Exactly solvable pieces for the spin-3/2 Heisenberg model on the triakis triangular lattice, J = (2/3, 1)

Spins 3/2 sit on the infinite triakis triangular lattice (the dual of the tiling 3.12²). Its 2D cell has three sites (A, B1, B2), and A(1,0) is A shifted by (1,0) cells. Each cell's nine bonds form two symmetry classes:
class 1, J₁ = 2/3: A–A(1,0), A–A(0,1), A–A(1,−1) (making a connected net)
class 2, J₂ = 1: A–B1, A–B1(1,0), A–B1(0,1), A–B2, A–B2(−1,0), A–B2(0,−1) (making a connected net)
H = Σ J Sᵢ·Sⱼ counts each bond once, with ħ = 1. Bound the ground-state energy per site, e.

Decimal bounds are rounded outwards (lower ones down, upper ones up). Gaps and percentages come from the printed numbers.

Let cₖ be the mean of ⟨S·S⟩ over class k. The classes have 1 and 2 bonds per site, so e = (2/3)c₁ + 2c₂. An operator inequality on a small piece, averaged over its symmetry copies, constrains c₁ and c₂ in any state. Minimizing e under such constraints gives a lower bound. A piece's sites are numbered as listed, and a sum of spins shares its letter with its quantum number.

Single bonds allow −15/4 ≤ c₁, c₂ ≤ 9/4, so e ≥ −10, with the optimum c = (−15/4, −15/4).

Stars.
(a) On the six-arm star {A, B1, B2, B1(1,0), B1(0,1), B2(−1,0), B2(0,−1)}, K = S₂+…+S₇ and T = S₁+K give S₁·K = (1/2)T(T+1) − (1/2)K(K+1) − 15/8, with minimum −15 at (K, T) = (9, 15/2) (next −27/2 at (8, 13/2), then −12 at (7, 11/2)). Its six bonds of class 2 give 6c₂ ≥ −15, which the last optimum's −45/2 violates.
(b) On the twelve-arm star {A, B1, B2, A(1,0), A(−1,0), A(0,1), A(0,−1), B1(1,0), B1(0,1), B2(−1,0), B2(0,−1), A(1,−1), A(−1,1)}, K = S₂+…+S₁₃ and T = S₁+K give S₁·K = (1/2)T(T+1) − (1/2)K(K+1) − 15/8, with minimum −57/2 at (K, T) = (18, 33/2) (next −27 at (17, 31/2), then −51/2 at (16, 29/2)). Its six class-1 and six class-2 bonds give 6c₁ + 6c₂ ≥ −57/2, which the last optimum's −45 violates.
By (a) and (b), e = (2/9)(6c₂) + (1/9)(6c₁ + 6c₂) ≥ −10/3 − 19/6 = −13/2, now at c = (−9/4, −5/2).

Simplices.
(c) On the tetrahedron {A, B1, A(−1,0), A(0,−1)}, T = S₁+S₂+S₃+S₄ gives S₁·S₂ + S₁·S₃ + S₁·S₄ + S₂·S₃ + S₂·S₄ + S₃·S₄ = (1/2)T(T+1) − 15/2, with minimum −15/2 at T = 0 (next −13/2 at 1, then −9/2 at 2). Its bonds 1–3, 1–4, 3–4 (class 1) and 1–2, 2–3, 2–4 (class 2) give 3c₁ + 3c₂ ≥ −15/2, which the last optimum's −57/4 violates.
By (a) and (c), e = (2/9)(6c₂) + (2/9)(3c₁ + 3c₂) ≥ −10/3 − 5/3 = −5, now at c = (0, −5/2).

Complete multipartite pieces.
(d) On the square {A, A(1,0), B2, B1(1,0)} (opposite corners first), K = S₁+S₂, L = S₃+S₄ and T = K+L give K·L = (1/2)T(T+1) − (1/2)L(L+1) − (1/2)K(K+1), with minimum −12 at (K, L, T) = (3, 3, 0) (next −11 at (3, 3, 1)). Its four bonds of class 2 give 4c₂ ≥ −12, which the last optimum's −10 satisfies.
They gain nothing, as c = (0, −5/2) still satisfies all 5 inequalities kept for these pieces. The others aren't listed here.

Pieces with weighted inner bonds.
(e) On the tetrahedron {B1, A, A(−1,0), A(0,−1)}, K = S₂+S₃+S₄ and T = S₁+K give 3S₁·K + S₂·S₃ + S₂·S₄ + S₃·S₄ = (3/2)T(T+1) − K(K+1) − 45/4, with minimum −18 at (K, T) = (7/2, 2) and (9/2, 3) (next −17 at (5/2, 1), then −15 at (3/2, 0)). Its bonds 2–3, 2–4, 3–4 (class 1) and 1–2, 1–3, 1–4 (class 2), counted with their weights, give 3c₁ + 9c₂ ≥ −18, which the last optimum's −45/2 violates.
By (e), e = (2/9)(3c₁ + 9c₂) ≥ −4, now at c = (3/2, −5/2).

Trial states give upper bounds.
Put B1 and B2 down and A up in every cell. Then 0 of 3 and 6 of 6 bonds are antiparallel, so c = (9/4, −9/4) and e ≤ −3.
On each antiparallel bond, with i up and j down, now apply exp(−2iθ SˣᵢSʸⱼ), and write s = sin θ, u = cos θ. These gates commute, and a partner of spin S shortens a site's mean spin by u^(2S). Summing 2S over a site's partners gives m = 18 (A) and 9 (B1, B2). With g = uᵐ⁻¹, a gated bond's ⟨S·S⟩ is multiplied by gᵢgⱼ + s(gᵢ + gⱼ), and any other's by u^(2S) for each partner that its ends don't share:
  c₁ = (9/4)u²⁴
  c₂ = −(9/4)u²⁵ − (9/4)su⁸ − (9/4)su¹⁷
At s = 0.11, c ≈ (1.9442, −2.3913) and e ≤ −3.4864.

Each row keeps the pieces above it, except in the last column. Gaps run from the exact fractions above to the −3.4864 of the gated state, relative to its magnitude.
pieces added | inequalities kept for these pieces (the strongest for each left side) | e ≥ | gap | e ≥ from these and single bonds
single bonds | 4 | −10.0000 | 187% | −10.0000
stars | 7 | −6.5000 | 86% | −6.5000
simplices | 3 | −5.0000 | 43% | −6.0000
complete multipartite pieces | 5 | −5.0000 | 43% | −7.5000
pieces with weighted inner bonds | 176 | −4.0000 | 15% | −4.0000
The last column also rests on:
  c₁ + 2c₂ ≥ −21/4, from equal weights on the triangle {A, B1, A(0,−1)}
  2c₁ + 4c₂ ≥ −33/2, from equal weights on the complete bipartite graph of 2 + 3 sites {A, A(1,0), B2, A(0,1), B1(1,0)}
  for simplices, e = (2/3)c₂ + (2/3)(c₁ + 2c₂) ≥ −5/2 − 7/2 = −6
  for complete multipartite pieces, e = (1/6)(4c₂) + (1/3)(2c₁ + 4c₂) ≥ −2 − 11/2 = −15/2
Of the inequalities kept in all rows together, 184 aren't printed above, as no bound in the table needs them.

So −4.0000 ≤ e ≤ −3.4864. With e ≤ −3.4864, single bonds and the lettered inequalities force c₁ ≥ −1.136; −2.500 ≤ c₂ ≤ −1.364.

Varying J₁ alone also uses:
  9c₁ + 15c₂ ≥ −30, from weights 5 (1–2, 1–3, 1–4) and 3 (2–3, 2–4, 3–4) on the tetrahedron {B1, A, A(−1,0), A(0,−1)}
  9c₁ + 21c₂ ≥ −81/2, from weights 7 (1–2, 1–3, 1–4) and 3 (2–3, 2–4, 3–4) on the tetrahedron {B1, A, A(−1,0), A(0,−1)}
  11c₁ + 12c₂ ≥ −105/4, from weights 3 (1–2) and 2 (1–3, 1–4, 1–5, 1–6, 2–3, 2–4, 2–5, 2–6, 3–4, 5–6) on the 6-site piece {A, A(1,0), B2, A(0,1), B1(1,0), A(1,−1)}
  33c₁ ≥ −195/4, from weights 4 (1–2, 1–3, 1–4, 1–5, 1–6, 1–7) and 3 (2–3, 4–5, 6–7) on the three-triangle windmill {A, A(1,0), A(0,1), A(−1,0), A(−1,1), A(0,−1), A(1,−1)}
The bound is then a broken line:
J₁ | optimal c | e ≥
0 to 2/3 | (3/2, −5/2) | −5 + (3/2)J₁
2/3 to 6/7 | (3/4, −9/4) | −9/2 + (3/4)J₁
6/7 to 6/5 | (−5/12, −7/4) | −7/2 − (5/12)J₁
6/5 to 11/6 | (−45/76, −125/76) | −125/38 − (45/76)J₁
11/6 to 2 | (−65/44, −5/6) | −5/3 − (65/44)J₁